A moment bootstrap for the infinite-U Hubbard model on the diamond lattice at n = 1/2

Spin-½ electrons move on an infinite three-dimensional lattice with sites A and B in each cell, and the operators c are projected so that no site is doubly occupied. Each cell's bonds, with the far end's cell offset in brackets, are A–B, B–A(1,0,0), B–A(0,1,0), B–A(0,0,1). Each site has four bonds.

  H = −Σ_bonds t T_ij,

with T_ij = Σ_σ (c†_iσ c_jσ + h.c.) and n_i = n_i↑ + n_i↓. Here t = 1. There are n = 1/2 electrons per site, or 1 per cell, and e is the ground-state energy per site. Which families of operators raise the lower bound on e most?

Bounds on e are rounded outwards (lower ones down, upper ones up), and a tiny safety margin can shift even round values. Gaps and percentages come from the rounded bounds.

For any operators O_a, the matrix ⟨O_a† O_b⟩ is positive semidefinite. The expectation values (moments) of a ground state averaged over the symmetries of H obey this. So the least energy of all symmetric moments that do, and that have the given density, is a lower bound, which a sum of squares certifies. Sites are named by position, so B100 is site B of cell (1,0,0). The equation of motion
  [c↑(A111), H] = −[c↑(B011) + c↑(B101) + c↑(B110) + c↑(B111)] + 0.5 n(A111) [c↑(B011) + c↑(B101) + c↑(B110) + c↑(B111)] − (S(A111)·σ [c(B011) + c(B101) + c(B110) + c(B111)])↑
suggests which O to try, with S_i the spin at i and σ the Pauli matrices.

Positive density matrices on single bonds, kept throughout, give e ≥ −2.0001. At that optimum the amplitudes g = ⟨c†_i↑ c_j↑⟩ around a site have Σg² = 4 × 0.250² ≈ 0.250, above Pauli's limit ⟨n↑⟩(1 − ⟨n↑⟩) = 0.250 × 0.750 ≈ 0.188. Operators are taken from windows: those of radius 0 to 2, counted in bonds, around the sites B000 A001 B001 A010 B010 B100 A101 A110 hold 8, 22 and 58 sites. Taking as O every c_i and c†_i in the largest window gives −1.1785. That optimum has Σg² = 4 × 0.1473² ≈ 0.087. The site is empty, spin up or spin down with probabilities 0.500, 0.250 and 0.250, and Cauchy–Schwarz limits Σg² to 0.500 × 0.250 ≈ 0.125. With windows of radius 0, 1 and 2 this bound is −1.4428, −1.2196 and −1.1785.

Upper bounds come from trial states. Uncorrelated sites, filled at random, have energy 0. A Fermi sea with one fixed spin direction on each site (a net spin of 0.25 per site) gives e ≤ −0.8988. Separate rods holding 3/4 of the bonds, in matrix-product states of bond dimension 50, give e ≤ −0.7543. A gap is the distance from a lower bound to −0.8988, relative to the energy 0.8988 gained over the uncorrelated sites.

Each round now tries every remaining family and keeps the best. One-site operators fill the window of radius 2, and the others that of radius 1, which has 24 bonds. Here a pair i, j is a bond; l is two bonds from i; ñ_i = n_i − 2/3. Adjoints and all spin components are included. The 5-site ρ is the density matrix of the sites A000 B000 A001 A010 A100. A ground state also has ⟨[H, O]⟩ = 0, which is tried for number-conserving O of low degree whose equation needs no new moments. Each entry is the rise of the rounded lower bound, in percent of the distance 0.2797 from −1.1785 to the upper bound, and 0 stands for anything under 0.05.
family | new moments at first | round 1 | round 2 | round 3 | round 4
{n_i, S_i, c†_i c_j} | 128 | 14.6 | 0.8 | 0 | 0.1
c_i c_j | 22 | 0 | 1.4 | 0 | 0
ñ_i c_j | 73 | 33.3 | 4.5 | kept | kept
S_i c_j | 105 | 53.2 | kept | kept | kept
S_i S_j | 32 | 0 | 0 | 0 | 0
S_i c_l | 407 | 3.2 | 3.1 | 6.6 | kept
S_i S_l | 147 | 0 | 0 | 0 | 0
5-site ρ | 51 | 32.8 | 1.1 | 1.2 | 0.3
⟨[H, O]⟩ = 0 | 0 | no equations | no equations | 0 | 0
Once ñ_i c_j is in, the gain from S_i c_l grows from 3.1% to 6.6%. Once S_i c_j is in, the gain from c_i c_j grows from 0% to 1.4%. Most of what 5-site ρ offered in round 1 is also supplied by S_i c_j. Most of what ñ_i c_j offered in round 1 is also supplied by S_i c_j.

In the ladder each row adds to those above it. The last columns are some uncertified means at one optimum. Sums and limits use their unrounded values.
added | moments | largest matrix | seconds for this solve alone | lower bound | gap | T_ij | S_i·S_j | Σg² | its Cauchy–Schwarz limit
bonds only | 4 | 2 | <0.1 | −2.0001 | 123% | 1.000 | 0.000 | 0.250 | 0.125
c_i | 27 | 58 | <0.1 | −1.1785 | 31% | 0.589 | −0.030 | 0.087 | 0.125
S_i c_j | 132 | 106 | 0.5 | −1.0296 | 15% | 0.515 | 0.009 | 0.066 | 0.125
ñ_i c_j | 251 | 154 | 1 | −1.0169 | 13% | 0.508 | 0.011 | 0.065 | 0.125
S_i c_l | 957 | 262 | 19 | −0.9984 | 11% | 0.499 | −0.004 | 0.062 | 0.125
5-site ρ | 991 | 262 | 26 | −0.9977 | 11% | 0.499 | −0.005 | 0.062 | 0.125
all the others at once | 1495 | 262 | 39 | −0.9975 | 11% | 0.499 | −0.005 | 0.062 | 0.125

From the bound −0.9977 after round 4, leaving out c_i costs 0.0901; S_i c_j costs 0.0498; S_i c_l costs 0.0159; ñ_i c_j costs 0.0065; 5-site ρ costs 0.0007.

Result: −0.9975 ≤ e ≤ −0.8988, a gap of 11%.